Local energies of the spin-(3/2, ½) XX chain with single-ion anisotropy

Each cell n ∈ ℤ has spins aₙ and bₙ of lengths 3/2 and ½ (ħ = 1), and

H = Σₙ [aˣₙbˣₙ + aʸₙbʸₙ + bˣₙaˣₙ₊₁ + bʸₙaʸₙ₊₁ − 0.25 (aᶻₙ)²].

Bound the ground-state energy per cell, e, by Barta's inequality with Jastrow functions.

Bounds are rounded outwards (lower ones down, upper ones and ⟨H⟩ up), but values after ≈ are rounded to the nearest. Gaps come from the printed bounds.

Turning every aₙ by π about z leaves no positive off-diagonal element. The ground state is then nonnegative, so for any ψ > 0, e is an average of the local energy Hψ/ψ per cell over configurations, and at least its minimum. For spins of length s and z component m, put ψ = φ Π √binomial(2s, s + m). A step from m to m ± 1 then contributes s ∓ m in place of a square root. A pattern lists the sites in the order a₁, b₁, a₂, … and repeats. Single and double arrows are m = ±½ and ±3/2.

For φ = 1 the local energy is −0.5625 on ⇑↑, −3.5625 on ⇑↓, −1.0625 on ↑↑, −2.0625 on ↑↓, −2.8125 on ⇑↓↑↓ and −2.3125 on ⇑↓↓↓, and a search of all patterns finds nothing lower than −3.5625.

For φ = Πₙ u^((aᶻₙ)²), lowering aᶻₙ and raising bᶻₙ multiplies φ by u^(−2aᶻₙ + 1); lowering bᶻₙ and raising aᶻₙ₊₁, by u^(2aᶻₙ₊₁ + 1) (with the values before the move).

pattern | local energy | at u = 7/5
⇑↑ | −0.5625 | −0.5625
⇑↓ | −0.5625 − 3u⁻² | −2.0931
↑↑ | −0.0625 − u² | −2.0225
↑↓ | −2.0625 | −2.0625
⇑↓↑↓ | −1.3125 − 1.5u⁻² | −2.0778

Each piece of the local energy depends on at most two consecutive spins, so a configuration is a path through overlapping words, and the lowest is a cycle. The table shows a few, including the lowest from a search of them all, the pattern ⇑↓, so e ≥ −1641/784 ≈ −2.0931.

For φ = Πₙ u^((aᶻₙ)²) v^(2 (aᶻₙbᶻₙ + bᶻₙaᶻₙ₊₁)), lowering aᶻₙ and raising bᶻₙ multiplies φ by u^(−2aᶻₙ + 1) v^(−2bᶻₙ₋₁ + 2aᶻₙ + 2aᶻₙ₊₁ − 1); lowering bᶻₙ and raising aᶻₙ₊₁, by u^(2aᶻₙ₊₁ + 1) v^(−2aᶻₙ − 2aᶻₙ₊₁ + 2bᶻₙ₊₁ − 1).

pattern | local energy | at u = 19/17, v = 11/12
⇑↑ | −0.5625 | −0.5625
⇑↓ | −0.5625 − 3u⁻²v⁶ | −1.9874
↑↑ | −0.0625 − u²v⁻² | −1.5491
↑↓ | −0.0625 − 2v² | −1.7431
⇑↑⇓↓ | −0.5625 − 1.5u⁻²v⁻² | −1.9916
↑↑↓↓ | −0.0625 − v⁻² − 0.5u²v⁻² | −1.9959

With words of four spins, the search finds no cycle below the pattern ↑↑↓↓, so e ≥ −1.9959.

For φ = Πₙ u^((aᶻₙ)²) v^(2 (aᶻₙbᶻₙ + bᶻₙaᶻₙ₊₁)) w^(2 bᶻₙbᶻₙ₊₁), lowering aᶻₙ and raising bᶻₙ multiplies φ by u^(−2aᶻₙ + 1) v^(−2bᶻₙ₋₁ + 2aᶻₙ + 2aᶻₙ₊₁ − 1) w^(2bᶻₙ₋₁ + 2bᶻₙ₊₁); lowering bᶻₙ and raising aᶻₙ₊₁, by u^(2aᶻₙ₊₁ + 1) v^(−2aᶻₙ − 2aᶻₙ₊₁ + 2bᶻₙ₊₁ − 1) w^(−2bᶻₙ₋₁ − 2bᶻₙ₊₁).

pattern | local energy | at u = 9/8, v = 17/19, w = 20/21
⇑↑ | −0.5625 | −0.5625
⇑↓ | −0.5625 − 3u⁻²v⁶w⁻² | −1.9033
↑↑ | −0.0625 − u²v⁻²w⁻² | −1.8055
↑↓ | −0.0625 − 2v²w⁻² | −1.8277
⇑↑⇓↓ | −0.5625 − 1.5u⁻²v⁻²w² | −1.9053
⇑↓↓↓ | −0.3125 − 1.5u⁻²v²w⁻² − 0.5u²v²w⁻² | −1.9171
↑↑↓↓↓↑ | −0.0625 − (2/3)v⁻² − (1/3)(u²v⁻⁴w² + u²) | −1.9142
⇑↓↓↑↑↑↓↓ | −0.1875 − 0.75u⁻²v² − 0.5(v⁻² + u²) | −1.9193

With words of five spins, the search finds no cycle below the pattern ⇑↓↓↑↑↑↓↓, so e ≥ −1.9193.

A matrix-product state of bond dimension 32 gives e ≤ −1.846. Each row below optimizes one factor for every product of z components of its type and of even degree. Distances count places in the order above. The factors printed above were simplified, so a row of the same type can do better. A gap is the distance to −1.846 as a fraction of that bound's depth below the infinite-temperature energy of −0.3125.

products | factors | e ≥ | gap | some lowest patterns | ⟨H⟩ in ψ | time
one site | 1 | −2.063 | 14% | ↑↑, ⇓↑ | −1.633 | 0.01 s
pairs, distance ≤ 1 | 3 | −1.994 | 9.7% | ⇓↑, ⇑↑⇓↓, ↑↑↓↓ | −1.799 | 0.02 s
pairs, distance ≤ 2 | 5 | −1.916 | 4.6% | ⇑↑⇓↓, ⇑↓⇓↑, ↑↑↓↓↓↑ | −1.811 | 0.04 s
pairs, distance ≤ 3 | 7 | −1.914 | 4.4% | ⇑↑⇓↑⇓↓, ⇑↓⇓↑⇓↑, ↑↑↓↓↓↑ | −1.822 | 0.08 s
pairs, distance ≤ 4 | 9 | −1.899 | 3.5% | ↑↑↓↓, ↑↓↓↑, ↑↑⇓↑⇓↑ | not computed | 0.8 s
degree ≤ 4, distance ≤ 2 | 13 | −1.893 | 3.1% | ↑↓, ⇑↑⇓↓, ⇑↓⇓↑ | −1.820 | 0.4 s
degree ≤ 4, distance ≤ 3 | 25 | −1.877 | 2.0% | ↑↑↓↑↓↓, ↑↑↓↓↓↑, ↑↓↑↓↓↑ | −1.828 | 2 s

So local energies and that state give −1.877 ≤ e ≤ −1.846. The lower bound comes from the optimized factors of the row “degree ≤ 4, distance ≤ 3”, by a separate certificate that is not printed. For comparison, locally translation-invariant density matrices on six spins give e ≥ −1.867 (0.5 s), a gap of 0.021, which is 1.5 times narrower than the 0.031 of local energies. Altogether, with those density matrices, −1.867 ≤ e ≤ −1.846.